The double occupancy of H in GaH₃⁻ from density matrices under an energy cap

GaH₃⁻ has three equal bonds from Ga, spaced evenly about the z axis at the polar angle ∠HGaz, one of them in the yz plane. It has Ga–H = 1.63 Å and ∠HGaz = 72°. Ĥ is the Coulomb Hamiltonian of 7 electrons (28 more are frozen) in 7 orbitals: 7a₁² 5e⁴ 8a₁¹ of Hartree–Fock (ROHF) in aug-cc-pVDZ, and the 3 virtual combinations closest to the STO-3G space. Its rounded integrals define a finite-basis problem, not the continuum one. Energies are in mEh, with totals counted from E(ROHF) = −1924.921 Eh. The spin-averaged Fock levels are 7a₁ −374 (55% on Ga), 5e −203 (64% on H), 8a₁ 103, 9a₁ 629 (52% on Ga) and 6e 651 (65% on Ga). Percentages are uncertified weights of orbitals on sets of like atoms and, below, of vectors in excitations i → a of the ROHF determinant (only the largest are listed).

ψ is the lowest of 404 ²A′ states (in Cs), and A is the double occupancy of H, n↑n↓ in its atomic 1s orbital, averaged over the 3 such atoms. Operators are projected on these states. Atomic orbitals are the valence STO-3G functions, projected on the active orbitals and Löwdin-orthogonalized. Enclose ⟨A⟩ in ψ by semidefinite programs over the 365 elements of the spin-averaged one- and two-electron density matrices, given the electron number N, the spin S and an upper bound U on the energy. Only the mean of S² is imposed, which is weaker than working in the state of largest S_z. Bounds are rounded outwards. Widths are taken from the printed bounds; other table entries, intermediate steps and diagnostics use unrounded values.

On the ²A′ states, verified factorizations give A₋ = 0 ≤ A ≤ A₊ = 1. Every state has ⟨O†O⟩ ≥ 0 for O ~ aa (D), a†a† (Q) and a†a (G), and ⟨O†O + OO†⟩ ≥ 0 for aaa (T1) and a†aa (T2). For O ~ a†a that keep its spin and spatial symmetry, the eigenstate ψ also obeys 11 Brillouin equations ⟨[Ĥ, O]⟩ = 0 (B) and, being the lowest, stability, ⟨[O†, [Ĥ, O]]⟩ ≥ 0 (St). So ⟨A⟩ lies between the extremes of A over all density matrices that pass these tests and have ⟨Ĥ⟩ ≤ U; no gap is needed. With U = −33.26, from full CI, verified dual solutions give these intervals, whose widths are in units of 0.0530, the distance from ROHF's 0.3569 to the uncertified true 0.3039:
conditions | largest block | seconds | energy ≥ | ⟨A⟩ | width
D and occupations ≤ 2 | 18 | 0.50 | −1323 | [A₋, 0.79] | 15
DQ | 18 | 0.69 | −77 | [0.14, 0.41] | 5.1
DQG | 29 | 1.5 | −45 | [0.22, 0.37] | 2.8
DQG + B | 29 | 1.7 | −45 | [0.259, 0.328] | 1.3
DQG + T1 + T2 | 185 | 30 | −34.4 | [0.282, 0.324] | 0.79
DQG + T1 + T2 + B | 185 | 29 | −34.4 | [0.292, 0.314] | 0.42

B removes 54% of the DQG width. It cannot raise the energy bound, since the relaxed set is closed under orbital rotations. T1 and T2 take the distance from that bound to U from 11.74 to 1.14, for which a square-root law predicts a width of 0.15×√(1.14/11.74) ≈ 0.047; it is 0.042. Keeping occupations between 0 and 2, DQG + B gives [0.249, 0.331] without D, [0.247, 0.330] without Q and [0.18, 0.34] without G.

On states of this N and S, with the squares O†O sorted by O's spin, the DQG certificates read, with rounded multipliers, A − 0.22 ⪰ 0.00269(U − Ĥ) + squares, whose mean in ψ includes 33% from singlet D, 24% from triplet G and 24% from singlet G; and 0.37 − A ⪰ 0.00305(U − Ĥ) + squares, whose mean in ψ includes 36% from singlet G, 32% from triplet G and 17% from singlet D. DQG's extreme one-electron density matrices (uncertified) differ most in:
element | at the minimum | in ψ | at the maximum
5e–6e | 0.086 | 0.007 | −0.082
7a₁–9a₁ | 0.093 | 0.011 | −0.054
7a₁–8a₁ | 0.046 | 0.007 | −0.013
8a₁–9a₁ | −0.018 | 0.001 | 0.027
The minimum has |⟨[Ĥ, O]⟩| = 130 for the rotation of 5e into 6e, and a violated doublet T2 condition, led by a†(5e) a(7a₁) a(6e). The maximum has |⟨[Ĥ, O]⟩| = 130 for the rotation of 7a₁ into 9a₁, and a violated doublet T2 condition, led by a†(7a₁) a(7a₁) a(9a₁).

Looser caps give these intervals, beside the extremes over genuine states under the same cap:
cap U | all ²A′ states (uncertified) | DQG | DQG + B | DQG + B + St
none | – | [A₋, A₊] | [A₋, 0.67] | [A₋, 0.54]
0 (ROHF) | [0.20, 0.42] | [0.17, 0.44] | [0.22, 0.37] | [0.22, 0.36]
−32.4 (CISD) | [0.286, 0.322] | [0.22, 0.37] | [0.258, 0.329] | [0.258, 0.329]
−33.26 (full CI) | [0.3023, 0.3056] | [0.22, 0.37] | [0.259, 0.328] | [0.259, 0.328]

Under the ROHF cap, DQG + B gives a narrower interval than perfect knowledge of which density matrices belong to states would. With no cap, B and St leave 54% of DQG's interval, and B alone 67%. The ROHF value, 0.3569, is first excluded by DQG + B, and DQG + T1 + T2 + B proves that correlation in this space lowers ⟨A⟩ by 0.042 to 0.065.